A particle in a polyiamond of 42 triangles

·· ·· ·· ·· ·· ▲A ▼B ▲C ·· ·· ··
·· ·· ▲D ▼E ▲F ▼G ▲H ▼I ▲J ▼K ··
▼L ▲M ▼N ▲O ▼P ▲Q ▼R ▲S ▼T ▲U ··
·· ▼V ▲W ▼X ▲Y ▼Z ▲a ▼b ▲c ▼d ▲e
▼f ▲g ▼h ▲i ▼j ▲k ▼l ▲m ▼n ·· ··
·· ·· ·· ▼o ·· ▼p ·· ·· ·· ·· ··

These equilateral triangles of side 1 are joined along their common edges. Bound the lowest eigenvalue λ₁ of the continuum −∇² with hard walls. How much must be known about the higher levels?

Bounds are rounded outwards (lower ones down, upper ones up), and the tabulated levels μ are rounded down and Ritz values up. Gaps come from the printed bounds.

The area is 21√3/2, so Faber–Krahn gives λ₁ ≥ 0.9990. Along the three lattice directions, chord lengths ℓ are at most (5, 5, 4) in O, P, Q, R, S, T, W, X, Y, Z, a, b, h, i, j, k and l; (5, 4, 4) in F, G, H, I and J; (5, 4, 3) in M, N, U, V, c, d, m and n. Each chord costs at least π²/ℓ², |∇ψ|² is 2/3 of the three squared derivatives' sum, and no triangle, listed or not, has a smaller Σ1/ℓ² than the first, so λ₁ ≥ (2π²/3)(1/25 + 1/25 + 1/16) ≥ 0.9376.

Crouzeix–Raviart functions are linear on each triangle and match only at edge midpoints. Their lowest level μ obeys μu = 16u − 4s, where s sums u over the other edges of an edge's two triangles. By Collatz–Wielandt, the largest s/u for any positive u on the 52 inner edges bounds μ from below:

edge | u | s | s/u ≤
AB | 12 | 32 + 11 = 43 | 3.584
AG | 32 | 12 + 52 + 56 = 120 | 3.750
BC | 11 | 12 + 27 = 39 | 3.546
CI | 27 | 11 + 52 + 38 = 101 | 3.741
DE | 18 | 28 + 37 = 65 | 3.612
DN | 28 | 18 + 32 + 55 = 105 | 3.750
EF | 37 | 18 + 52 + 67 = 137 | 3.703
FG | 52 | 32 + 37 + 67 + 56 = 192 | 3.693
FP | 67 | 37 + 52 + 75 + 87 = 251 | 3.747
GH | 56 | 32 + 52 + 52 + 74 = 210 | 3.750
HI | 52 | 27 + 56 + 74 + 38 = 195 | 3.750
HR | 74 | 56 + 52 + 89 + 79 = 276 | 3.730
IJ | 38 | 27 + 52 + 22 + 41 = 142 | 3.737
JK | 22 | 38 + 41 = 79 | 3.591
JT | 41 | 38 + 22 + 60 + 33 = 153 | 3.732
LM | 15 | 32 + 22 = 54 | 3.600
MN | 32 | 28 + 15 + 22 + 55 = 120 | 3.750
MV | 22 | 15 + 32 + 33 = 80 | 3.637
NO | 55 | 28 + 32 + 75 + 71 = 206 | 3.746
OP | 75 | 67 + 55 + 71 + 87 = 280 | 3.734
OX | 71 | 55 + 75 + 59 + 77 = 266 | 3.747
PQ | 87 | 67 + 75 + 89 + 93 = 324 | 3.725
QR | 89 | 74 + 87 + 93 + 79 = 333 | 3.742
QZ | 93 | 87 + 89 + 87 + 85 = 348 | 3.742
RS | 79 | 74 + 89 + 60 + 72 = 295 | 3.735
ST | 60 | 41 + 79 + 72 + 33 = 225 | 3.750
Sb | 72 | 79 + 60 + 74 + 55 = 268 | 3.723
TU | 33 | 41 + 60 + 22 = 123 | 3.728
Ud | 22 | 33 + 32 + 15 = 80 | 3.637
VW | 33 | 22 + 59 + 40 = 121 | 3.667
WX | 59 | 71 + 33 + 40 + 77 = 221 | 3.746
Wh | 40 | 33 + 59 + 22 + 36 = 150 | 3.750
XY | 77 | 71 + 59 + 87 + 71 = 288 | 3.741
YZ | 87 | 93 + 77 + 71 + 85 = 326 | 3.748
Yj | 71 | 77 + 87 + 49 + 52 = 265 | 3.733
Za | 85 | 93 + 87 + 74 + 65 = 319 | 3.753
ab | 74 | 72 + 85 + 65 + 55 = 277 | 3.744
al | 65 | 85 + 74 + 48 + 35 = 242 | 3.724
bc | 55 | 72 + 74 + 32 + 28 = 206 | 3.746
cd | 32 | 22 + 55 + 28 + 15 = 120 | 3.750
cn | 28 | 55 + 32 + 17 = 104 | 3.715
de | 15 | 22 + 32 = 54 | 3.600
fg | 6 | 22 | 3.667
gh | 22 | 40 + 6 + 36 = 82 | 3.728
hi | 36 | 40 + 22 + 49 + 23 = 134 | 3.723
ij | 49 | 71 + 36 + 23 + 52 = 182 | 3.715
io | 23 | 36 + 49 = 85 | 3.696
jk | 52 | 71 + 49 + 48 + 27 = 195 | 3.750
kl | 48 | 65 + 52 + 27 + 35 = 179 | 3.730
kp | 27 | 52 + 48 = 100 | 3.704
lm | 35 | 65 + 48 + 17 = 130 | 3.715
mn | 17 | 28 + 35 = 63 | 3.706

So μ ≥ 16 − 4×319/85 = 84/85, from Za. Liu's bound 1/λ₁ ≤ 1/μ + (0.1893h)² allows for what such functions miss on triangles of side h. With h = 1 it gives λ₁ ≥ 0.9544. From above, take a continuous piecewise linear ψ with these values on the lattice with h = 1/2, where dots lie on the wall:

                         ·   ·   ·
                       ·   3   3   ·
             ·   ·   ·   6   7   5   ·   ·   ·
           ·   4   7  10  12  10   7   3   ·
 ·   ·   ·   6  10  14  16  16  12   7   ·
   ·   2   6  11  16  19  19  17  12   6   ·
     ·   4   9  15  18  20  19  15  10   4   ·
       ·   6  11  15  18  18  16  11   6   2   ·
 ·   ·   ·   6  10  13  14  13  10   6   ·   ·   ·
   ·   0   2   5   7   8   8   6   4   ·
     ·   ·   ·   2   ·   3   ·   ·   ·
               ·   ·   ·   ·
                 ·       ·

With Σψ² = 7512 and Σψψ′ = 20814 over neighbouring pairs, λ₁ ≤ 32(22536 − 20814)/(22536 + 20814) ≤ 1.272. On finer meshes, the same two methods give:

h | edges | μ | lower | upper | gap/upper | time
1/2 | 230 | 1.1469 | 1.135 | 1.262 | 10% | 10 ms
1/4 | 964 | 1.1779 | 1.174 | 1.219 | 3.7% | 20 ms
1/8 | 3944 | 1.189 | 1.188 | 1.205 | 1.4% | 60 ms
1/16 | 15952 | 1.1935 | 1.1933 | 1.1992 | 0.49% | 0.8 s (also bounding λ₂ to λ₅)

The finest mesh also proves λ₂ ≥ ρ = 2.7. For a normalized trial state u of energy Λ < ρ and a field σ with div σ = −Λu, let η² = ∫|σ − ∇u|². Lehmann–Goerisch gives 1/λ₁ ≤ 1/Λ + ρη²/(Λ²(ρ − Λ)).

degree | triangles | η² | lower | upper Λ | gap/upper | time
2 | 168 | 0.0104 | 1.185 | 1.204 | 1.6% | 10 ms
4 | 168 | 0.0024 | 1.1935 | 1.1978 | 0.36% | 20 ms
2 | 340, graded | 0.0015 | 1.1949 | 1.1976 | 0.23% | 20 ms
4 | 512, graded | 1.2×10⁻⁵ | 1.196228 | 1.196250 | 0.0018% | 60 ms

Keep degree 4 without grading, whose lowest Ritz values are 1.1978, 2.715, 3.274 and 5.009. With n states, ρ must bound level n + 1 and exceed the n-th of these.

n | source of ρ | ρ | λ₁ ≥ | gap/1.1978
1 | two equal discs (Krahn–Szegő) | 1.99 | 1.1918 | 0.50%
1 | h = 1/2 | 2.52 | 1.1932 | 0.38%
1 | h = 1/4 | 2.64 | 1.1934 | 0.37%
1 | h = 1/16 | 2.70 | 1.1935 | 0.36%
2 | h = 1/16 | 3.26 | 1.1940 | 0.32%
4 | h = 1/16 | 5.10 | 1.1945 | 0.28%